A parabolic quantum dot with Rashba coupling in a magnetic field

An electron in the continuum plane has H = ½π² + ½r² + 2(σ_xπ_y − σ_yπ_x) + ½σ_z, with π = p + 0.75(−y, x) for a field B = 1.5, Pauli matrices σ and ħ = m = e = 1. Enclose E, the lowest level with J = L_z + σ_z/2 = −3/2.

Bounds, including intermediate ones, are rounded outwards (lower ones down, upper ones up). Relative gaps and percentages come from the printed numbers.

The Fock–Darwin frequencies are Ω = √(1 + 0.5625) = 1.25 and Ω ± B/2 = 2 and 0.5. With n₊ and n₋ circular quanta, L_z = n₊ − n₋ and the energy is 1.25 + 2n₊ + ½n₋ + ½σ_z. The coupling raises n₊ while turning ↑ to ↓, with the squared element (2·2)²(n₊ + 1)/1.25 = 12.8(n₊ + 1), and raises n₋ while turning ↓ to ↑, with 0.8(n₋ + 1). The sector is a chain with energies aᵢ and bonds bᵢ from i to i + 1:
i | n₊, n₋, spin | aᵢ | bᵢ²
0 | 0, 1, ↓ | 1.25 | 1.6
1 | 0, 2, ↑ | 2.75 | 12.8
2 | 1, 2, ↓ | 3.75 | 2.4
3 | 1, 3, ↑ | 5.25 | 25.6
4 | 2, 3, ↓ | 6.25 | 3.2
5 | 2, 4, ↑ | 7.75 | 38.4
6 | 3, 4, ↓ | 8.75 | 4
7 | 3, 5, ↑ | 10.25 | 51.2
8 | 4, 5, ↓ | 11.25 | 4.8
9 | 4, 6, ↑ | 12.75 | 64
10 | 5, 6, ↓ | 13.75 | 5.6
11 | 5, 7, ↑ | 15.25 | 76.8

Read as a gauge field, the coupling costs 4, and the diamagnetic inequality gives H ≥ 1 − 4 − 0.5 = −3.5. Completing a square on each mode instead leaves 1.25 + 0.5 − 6.4 for ↑ and 1.25 − 0.5 − 1.6 for ↓, so H ≥ −4.65.

Cutting the chain gives upper bounds. For lower bounds, Cauchy–Schwarz trades each bond b of the tail for shifts −w and −b²/w of its two sites. If the tail then stays above ε, there are at most as many levels below ε as negative pivots dᵢ = aᵢ − ε − bᵢ²/dᵢ₊₁.

Keep 5 sites, with w alternating between 0.88 and 5.2 from b₄ on. Site 5 becomes 7.75 − 5.2 − 3.2/0.88 ≥ −1.087, and site 6 becomes 8.75 − 0.88 − 38.4/5.2 ≥ 0.485. Every two sites these rise by 1.6 and 0.038. At ε = −1.160:
  d₄ = 7.41 − 0.88 ≈ 6.53
  d₃ = 6.41 − 25.6/6.53 ≈ 2.49
  d₂ = 4.91 − 2.4/2.49 ≈ 3.946
  d₁ = 3.91 − 12.8/3.946 ≈ 0.66621
  d₀ = 2.41 − 1.6/0.66621 ≈ 0.0084
With no negative pivots, E ≥ −1.160. The plain cut at ε = −1.108 has
  d₄ = 7.358
  d₃ = 6.358 − 25.6/7.358 ≈ 2.8788
  d₂ = 4.858 − 2.4/2.8788 ≈ 4.02432
  d₁ = 3.858 − 12.8/4.02432 ≈ 0.67734
  d₀ = 2.358 − 1.6/0.67734 ≈ −0.0042
With one negative pivot, E ≤ −1.108.

Keep 10 sites, with w alternating between 5.2 and 0.52 from b₉ on. Site 10 becomes 13.75 − 0.52 − 64/5.2 ≥ 0.922307, and site 11 becomes 15.25 − 5.2 − 5.6/0.52 ≥ −0.719231. Every two sites these rise by 0.038 and 0.96. At ε = −1.144613:
  d₉ = 13.894613 − 5.2 ≈ 8.69461
  d₈ = 12.394613 − 4.8/8.69461 ≈ 11.842547
  d₇ = 11.394613 − 51.2/11.842547 ≈ 7.0712187
  d₆ = 9.894613 − 4/7.0712187 ≈ 9.32893965
  d₅ = 8.894613 − 38.4/9.32893965 ≈ 4.77838957
  d₄ = 7.394613 − 3.2/4.77838957 ≈ 6.72493131
  d₃ = 6.394613 − 25.6/6.72493131 ≈ 2.587882668
  d₂ = 4.894613 − 2.4/2.587882668 ≈ 3.967213922
  d₁ = 3.894613 − 12.8/3.967213922 ≈ 0.66816738
  d₀ = 2.394613 − 1.6/0.66816738 ≈ 0.0000034
With no negative pivots, E ≥ −1.144613. The plain cut at ε = −1.144589 has
  d₉ = 13.894589
  d₈ = 12.394589 − 4.8/13.894589 ≈ 12.049130779
  d₇ = 11.394589 − 51.2/12.049130779 ≈ 7.145319825
  d₆ = 9.894589 − 4/7.145319825 ≈ 9.334782008
  d₅ = 8.894589 − 38.4/9.334782008 ≈ 4.780941786
  d₄ = 7.394589 − 3.2/4.780941786 ≈ 6.725264808
  d₃ = 6.394589 − 25.6/6.725264808 ≈ 2.588047439
  d₂ = 4.894589 − 2.4/2.588047439 ≈ 3.967248966
  d₁ = 3.894589 − 12.8/3.967248966 ≈ 0.668171876
  d₀ = 2.394589 − 1.6/0.668171876 ≈ −0.0000045
With one negative pivot, E ≤ −1.144589.

In exact arithmetic, with gaps relative to the oscillator energy 1.25:
sites | first w | lower | upper | relative gap | seconds
1 | 4.1 | −2.9 | 1.3 | 3.4 | 0.02
2 | 5.2 | −2.9 | 0.6 | 2.8 | 0.04
3 | 1.6 | −1.46 | −0.82 | 0.51 | 0.04
4 | 5.2 | −1.44 | −0.94 | 0.40 | 0.04
5 | 0.88 | −1.160 | −1.108 | 0.042 | 0.04
6 | 5.2 | −1.158 | −1.126 | 0.026 | 0.04
8 | 5.2 | −1.1450 | −1.1438 | 9.6e-4 | 0.04
10 | 5.2 | −1.144613 | −1.144589 | 1.9e-5 | 0.04
12 | 5.2 | −1.14460759 | −1.14460728 | 2.5e-7 | 0.04
15 | 0.45 | −1.14460752923 | −1.14460752915 | 6.4e-11 | 0.04

The eigenstate's weights on sites 0 to 9 are about 0.1080, 0.3871, 0.3149, 0.1128, 0.0639, 0.0089, 0.0039, 3.1e-4, 1.1e-4 and 6.1e-6 (uncertified). They give ⟨σ_z⟩ ≈ 0.018. Second-order perturbation theory from site 0 gives 1.25 − 1.6/1.5 ≈ 0.183, which is above the best upper bound by 106% of 1.25.

The lowest level at six values of J:
J | without the coupling | lower | upper
3/2 | 3.75 | −0.98848 | −0.98847
1/2 | 1.75 | −1.55899 | −1.55898
−1/2 | 0.75 | −1.38539 | −1.38538
−3/2 | 1.25 | −1.14461 | −1.14460
−5/2 | 1.75 | −0.86679 | −0.86678
−7/2 | 2.25 | −0.56454 | −0.56453
Of these, J = 1/2 is the lowest.